Electron capture from F⁸⁺ (n = 3) into Al¹²⁺ (n = 4)

An electron in ℝ³ has H = −½Δ − 13/r_A − 9/r_B in atomic units, with A and B fixed R apart. In ξ = (r_A+r_B)/R and η = (r_B−r_A)/R, the level 4dπ of AlF²¹⁺ has axial angular momentum m = 1, one node in ξ and one node in η, and 5fπ has one more in η (the names are those of the united atom). How close do their energies E come for 2.5 ≤ R ≤ 4?

Bounds are rounded outwards (lower ones down, upper ones up). Percentages and the tables' bounds on the gap come from the printed numbers.

A's n = 4 parabolic state with n₁ = 1, n₂ = 1 has E ≈ −169/32 − 9/R + 1080/(169R³), and B's n = 3 state with n₂ = 0 has E ≈ −9/2 − 13/R + 13/(2R²) + 13/(9R³). To order 1/R these uncertified curves meet at 4/(25/32) = 5.12, and with all their terms at 3.09. Their combinations have 1 + 0 = 1 or 2 nodes in η.

With E = −2p²/R², 2r_Ar_B(H−E) is the sum of X = −∂(ξ²−1)∂ + 1/(ξ²−1) + p²(ξ²−1) − 22Rξ on ξ > 1 and Y = −∂(1−η²)∂ + 1/(1−η²) + p²(1−η²) − 4Rη on |η| < 1. Both levels use X's second eigenvalue α, with Y's second or third β. Those never coincide, so 4dπ and 5fπ can't cross. As α + β grows with p and vanishes at a level, the level is above a trial energy exactly when α + β > 0 there. On Laguerre and Legendre series, X and Y are diagonal plus a sum of squares. Dropping the squares beyond a cut gives exact floors under α and β, and zeroing the coefficients beyond it gives ceilings.
At R = 3.47 and p = 6.85, 4dπ has α ≤ −36.43 and β ≤ 36.23, so α + β ≤ −0.2, and 5fπ has α ≥ −36.44 and β ≥ 36.65, so α + β ≥ 0.21. In Y, 46.92(1−η²) − 13.88η crests at η = −0.15 with the value 47.9, 11.7 above 4dπ's β ≈ 36.2, so the electron has to tunnel from B to A.

At 3.47, cuts at N Laguerre and L Legendre terms give:
N | L | 4dπ | 5fπ | apart by at least | time
3 | 4 | [−12.7, −7.6] | [−11.7, −6.8] | overlap | 6 ms
3 | 6 | [−8.78, −7.77] | [−8.16, −7.57] | overlap | 6 ms
3 | 8 | [−8.02, −7.80] | [−7.82, −7.74] | overlap | 7 ms
4 | 10 | [−7.8234, −7.8195] | [−7.7661, −7.7644] | 0.0534 | 7 ms
4 | 12 | [−7.8201, −7.8198] | [−7.7649, −7.7646] | 0.0549 | 7 ms

From 2.5 to 4 the two trade places. The last column has each one's probability (uncertified) of being on B's side of the crest in Y's potential.
R | 4dπ | 5fπ | gap ≤ | on B
2.5 | [−8.97, −8.96] | [−8.64, −8.63] | 0.34 | 0.66, 0.35
3 | [−8.28, −8.27] | [−8.15, −8.14] | 0.14 | 0.62, 0.38
3.3 | [−7.964, −7.963] | [−7.899, −7.898] | 0.066 | 0.42, 0.58
3.47 | [−7.81986, −7.81985] | [−7.76465, −7.76464] | 0.0553 | 0.20, 0.80
3.6 | [−7.725, −7.724] | [−7.665, −7.664] | 0.061 | 0.09, 0.91
4 | [−7.482, −7.481] | [−7.384, −7.383] | 0.099 | 0.01, 0.99

A table says nothing between its rows, but the product RE falls as R grows, by the virial theorem. So on a stretch [x, y] the gap is at least (y × 5fπ's floor at y − x × 4dπ's ceiling at x)/y. For instance,
on [3.96, 4], (3.96×7.503 − 4×7.384)/4 ≥ 0.0439;
on [3.923, 3.96], (3.923×7.523 − 3.96×7.41)/3.96 ≥ 0.0427;
on [3.888, 3.923], (3.888×7.543 − 3.923×7.435)/3.923 ≥ 0.0407;
on [3.479, 3.492], (3.479×7.812 − 3.492×7.748)/3.492 ≥ 0.0349;
on [3.466, 3.479], (3.466×7.822 − 3.479×7.758)/3.479 ≥ 0.0347;
on [3.453, 3.466], (3.453×7.833 − 3.466×7.768)/3.466 ≥ 0.0356;
on [2.52, 2.623], (2.52×8.93 − 2.623×8.51)/2.623 ≥ 0.0693;
on [2.5, 2.52], (2.5×8.96 − 2.52×8.62)/2.52 ≥ 0.268.
55 stretches prove a gap of at least 0.0300, 137 stretches (1.4 s) prove 0.0500, and 392 stretches (4.4 s) prove 0.0545. So the least gap is in [0.0545, 0.0553], which fixes it to 1.5%; its top end is 1.2% of F⁸⁺'s n = 3 binding energy.